Ground-state bootstrap of an anharmonic well in a magnetic field

A spinless particle of unit mass and charge moves in ℝ², with ħ = 1, in a uniform field B = 2 across the plane. H = ½(p − A)² + V, with A = ½B(−y, x) and
  V = 0.25(x² − 1)² + 0.5y² + 0.5x²y².
Bound the ground energy E₀ on both sides.

Bounds, including those on trial energies, are rounded outwards (lower ones down, upper ones up). Widths, growth factors and percentages come from the printed numbers, and keep two significant digits.

Expanded,
  H = 0.5p_x² + 0.5p_y² − xp_y + yp_x + 0.25x⁴ + 0.5x²y² + y² + 0.25.
Means are averaged over the symmetries (x, y) → (−x, −y); y → −y with complex conjugation. The equations of motion are
  i[H, x] = p_x + y
  i[H, y] = p_y − x
  i[H, p_x] = p_y − x³ − xy²
  i[H, p_y] = −p_x − x²y − 2y
and stationarity gives
  O = xy: ⟨xp_y⟩ + ⟨yp_x⟩ − ⟨x²⟩ + ⟨y²⟩ = 0
  O = xp_x: ⟨p_x²⟩ + ⟨xp_y⟩ + ⟨yp_x⟩ − ⟨x⁴⟩ − ⟨x²y²⟩ = 0
  O = yp_y: ⟨p_y²⟩ − ⟨xp_y⟩ − ⟨yp_x⟩ − ⟨x²y²⟩ − 2⟨y²⟩ = 0
No operator lowers the ground energy, so ⟨O†[H, O]⟩ ≥ 0:
  O = x − iy: −⟨xp_y⟩ + ⟨yp_x⟩ + ⟨x²⟩ + ⟨y²⟩ + 1 ≥ 0
  O = p_x + ip_y: −⟨p_x²⟩ − ⟨p_y²⟩ + ⟨x³p_y⟩ − ⟨x²yp_x⟩ + ⟨xy²p_y⟩ − 2⟨yp_x⟩ + 2⟨x²⟩ + 0.5⟨y²⟩ + 1 ≥ 0
  O = p_x − ip_y: ⟨p_x²⟩ + ⟨p_y²⟩ − ⟨x³p_y⟩ + ⟨x²yp_x⟩ − ⟨xy²p_y⟩ + 2⟨yp_x⟩ + 2⟨x²⟩ + 0.5⟨y²⟩ + 1 ≥ 0
  O = p_x − ix: −⟨p_x²⟩ + ⟨xp_y⟩ − ⟨yp_x⟩ − ⟨x⁴⟩ − ⟨x²y²⟩ + 1.5⟨x²⟩ + 0.5⟨y²⟩ + 0.5 ≥ 0
  O = p_y − iy: −⟨p_y²⟩ + ⟨xp_y⟩ − ⟨yp_x⟩ − ⟨x²y²⟩ + 0.5⟨x²⟩ − 2⟨y²⟩ + 1.5 ≥ 0
Products of x and p are Weyl-ordered.

The lowest Landau level and V ≥ 0 give E₀ ≥ 1. With mixed moments, H equals 1.13 + 0.5x²y² + Σ v†Gv, where the positive pivots of G's Gaussian elimination show that it is a sum of squares:
  v = (x², 1), G = [0.25, −0.2665; −0.2665, 0.298], pivots ≈ 0.25, 0.014
    v†Gv = 0.25x⁴ − 0.533x² + 0.298
  v = (p_y, ip_x, iy, x), G = [0.5, −0.423, −0.688, −0.5; −0.423, 0.5, 0.5, 0.49; −0.688, 0.5, 1, 0.649; −0.5, 0.49, 0.649, 0.533], pivots ≈ 0.50, 0.14, 0.0060, 0.0014
    v†Gv = 0.5p_x² + 0.5p_y² − xp_y + yp_x + 0.533x² + y² − 1.178
So E₀ ≥ 1.13.

By themselves, squares O†O with O above weight 2 add nothing, since their leading terms can't cancel. They count in the rows that impose both ⟨O†O⟩ ≥ 0 and ⟨O†[H, O]⟩ ≥ 0. The weights are 1 for x and y and 2 for each momentum. The table has the least and greatest ⟨H⟩ that the constraints allow, for all O up to a weight, from exactly checked semidefinite duals. The width between them is relative to E₀ − min V ≈ 1.44.

constraints | free moments | lower | upper | width | seconds
squares only | 9 | 1.14 | none | — | 0.06
both, weight 2 | 7 | 1.14 | 1.74 | 0.42 | 0.09
both, weight 3 | 15 | 1.4338 | 1.458 | 0.017 | 0.1
both, weight 4 | 24 | 1.435928 | 1.436045 | 8.1×10⁻⁵ | 0.4
both, weight 5 | 39 | 1.43594455 | 1.43594476 | 1.5×10⁻⁷ | 1

A trial state with 46 oscillator states a mode gives E₀ ≤ 1.43594458. With constraints left out at weight 4, each bound's distance from the opposite end of the best interval, [1.43594455, 1.43594458], grows by the factor in brackets:

restriction | lower | upper
momenta appear in no product | 1.416 (×1200) | 1.60 (×1600)
no product of two momenta | 1.43583 (×6.9) | 1.43644 (×4.9)
no O above weight 2 mixes variables | 1.4311 (×290) | 1.453 (×170)
⟨O†[H, O]⟩ ≥ 0 only to weight 3, stationarity kept | 1.4338 (×130) | 1.458 (×220)
⟨O†O⟩ only to weight 3 | 1.43561 (×20) | 1.4405 (×45)

With ⟨H⟩ at most the trial state's energy, the constraints bound other means, beside uncertified values.

mean of | certified at weight 4 | an optimum with squares only
L = xp_y − yp_x | [0.05021, 0.05051] | 0.48
x² + y² | [0.77126, 0.77159] | 1.33
x² − y² | [0.19413, 0.19466] | 0.80
(x² + y²)² | [1.13155, 1.13208] | not fixed

The trial states (x + iy)ᵐ exp(−(x² + y²)/4v) have energies
  m = 0: 0.25/v + 0.25 + v + 1.25v² ≤ 1.467 at v = 0.36
  m = 1: 0.5/v − 0.75 + 2v + 3.75v² ≤ 1.834 at v = 0.33
At B = 0, weight 4 and a trial state put the ground energy in [1.024636, 1.024671], so the diamagnetic shift is in [0.4112735, 0.4113086]. Keeping the zero-field state adds B²⟨x² + y²⟩/8 ≈ 0.4899, which is 19% above the shift's upper bound. In other fields, at weight 4:

B | E₀ | ⟨xp_y − yp_x⟩
1 | [1.13869, 1.13914] | [0.0171, 0.0179]
3 | [1.835398, 1.835459] | [0.1158, 0.1166]
4 | [2.28222, 2.28273] | [0.2311, 0.2370]